15 + 5 unequal charges on the sphere S² with the logarithmic repulsion −ln r

20 classical particles lie on the unit sphere in ℝ³: 15 of kind A with charge q = 1 and 5 of kind B with charge q = 4. A pair at chord distance r has the energy qq′ times −ln r. Enclose the lowest total energy E₀.

Bounds are rounded outwards (lower ones down, upper ones up). Unless stated otherwise, gaps come from the printed bounds.

With t = x·y = 1 − r²/2, two unit charges have f(t) = −½ ln(2 − 2t). The zonal polynomials of S² are P₁ = t, P₂ = (3t² − 1)/2, P₃ = (5t³ − 3t)/2, P₄ = (35t⁴ − 30t² + 3)/8, … By the addition theorem, Σ_ij z_i z_j P_k(t_ij) ≥ 0 for any weights z.

First take z = q. Then any h = Σ c_k P_k ≤ f with c₁, c₂, … ≥ 0 gives E₀ ≥ [1225c₀ − 95h(1)]/2, as Σq = 35 and Σq² = 95. That is the Delsarte–Yudin problem for M = 245/19 ≈ 12.895 equal particles. If their low multipoles vanished, a particle's partners would have Σ t^j = M⟨t^j⟩ − 1, with the uniform average ⟨t^j⟩, that is −1, 3.2982, −1, 1.5789, −1, 0.8421, … The best h of degree m touches f at the nodes t of their Gauss or Radau rule, with weights w, and proves 47.5 Σ w f. The table uses the unrounded t and w.
m | t (w) | f(t) | lower bound
1 | −0.084 (11.89) | −0.3869 | −218.7
2 | −1 (2.9), 0.211 (9) | −0.6931, −0.2281 | −192.9
3 | −0.633 (5.62), 0.408 (6.27) | −0.5918, −0.08430 | −183.19
4 | −1 (1.14), −0.422 (5.53), 0.474 (5.22) | −0.6931, −0.5226, −0.02542 | −181.19
5 | −0.905 (1.83), −0.351 (5.06), 0.485 (5.01) | −0.6687, −0.4970, −0.01449 | −180.97

A single h touches f at the same t for all pairs, whatever their charges. Instead give pairs of the kinds a and b their own h_ab = c_ab + Σ G_k[a, b] P_k ≤ f. If the matrices G_k are positive semidefinite, each multipole term T_k = ½ Σ_ij q_i q_j G_k[a_i, a_j] P_k(t_ij) is nonnegative, and E is a constant plus Σ_pairs qq′(f − h_ab) + Σ T_k. A certificate of degree 4, checked in interval arithmetic, is
h_AA = −0.23006 + 0.6712 P₁ + 0.2967 P₂ + 0.15 P₃ + 0.0612 P₄
h_AB = −0.23833 + 0.6277 P₁ + 0.2399 P₂ + 0.0897 P₃ + 0.0226 P₄
h_BB = −0.2537 + 0.5871 P₁ + 0.194 P₂ + 0.0548 P₃ + 0.0084 P₄
The G_k pass an exact positivity test, with determinants 5.4×10⁻⁵, 7.8×10⁻⁶, 0.00017, 3.3×10⁻⁶. The constant is qq′c_ab for each pair, less ½q² Σ_k G_k[a, a] for each particle:
E₀ ≥ 105 × (−0.23006) + 300 × (−0.23833) + 160 × (−0.2537) − 7.5 × 1.1791 − 40 × 0.8443 = −178.86255.

Semidefinite programs give the best certificates. The middle columns are the dual optimum's nearest shell with at least 0.05 partners, as t (partners), and are uncertified.
degree | A around A | A around B | B around B | lower bound | seconds
1 | 0.022 (14) | −0.072 (15) | −0.176 (4) | −218.1 | 0.08
2 | 0.36 (11.49) | 0.224 (10.53) | 0.066 (3.35) | −192.0 | 0.1
4 | 0.7 (6.24) | 0.464 (6.16) | 0.215 (2.58) | −178.85 | 0.2
5 | 0.762 (4.77) | 0.479 (6.21) | 0.197 (2.58) | −177.801 | 0.3
7 | 0.792 (3.56) | 0.54 (5.37) | 0.227 (2.11) | −177.003 | 0.3
12 | 0.8 (3.32) | 0.555 (4.9) | 0.242 (2.03) | −176.8579 | 0.7
20 | 0.8 (3.34) | 0.554 (4.85) | 0.242 (2.07) | −176.8574 | 1.2

The best of 800 numerical descents (point group Cs) has its nearest pairs in these ranges (up to four in a row).
pairs | t (partners) | energy of all such pairs
A around A | 0.82 to 0.71 (3.07), 0.51 (0.27), 0.45 to 0.29 (2.4), 0.18 to 0.07 (0.93) | −24.20431
A around B | 0.6 to 0.52 (5.4), 0.1 to −0.08 (3.6), −0.49 to −0.56 (4), −0.63 to −0.72 (1.4) | −87.20649
B around B | 0.25 to 0.22 (1.6), −0.2 (0.4), −0.28 to −0.3 (1.2), −1 (0.8) | −65.39288
So −176.8574 ≤ E₀ ≤ −176.8036. Relative to the correlation energy (the 67.68 saved over random positions), the gap is 6.2% with a single h of degree 5, and with matrices 61% at degree 1, 22% at 2, 3.0% at 4, 1.5% at 5, 0.29% at 7, 0.080% at 12 and 0.079% at 20.

From unrounded values, the last gap comes from f − h on AB pairs (23%), f − h on AA pairs (18%), T₈ (10%), T₉ (8%) and other terms, each no larger (41% in all). In the degree-20 certificate, the top eigenvectors of G₁, G₂, …, times the charges, weight a B 3.65, 2.99, 2.1, 1.08, 0.06, −0.83, −1.42 times as much as an A, against the charge ratio 4.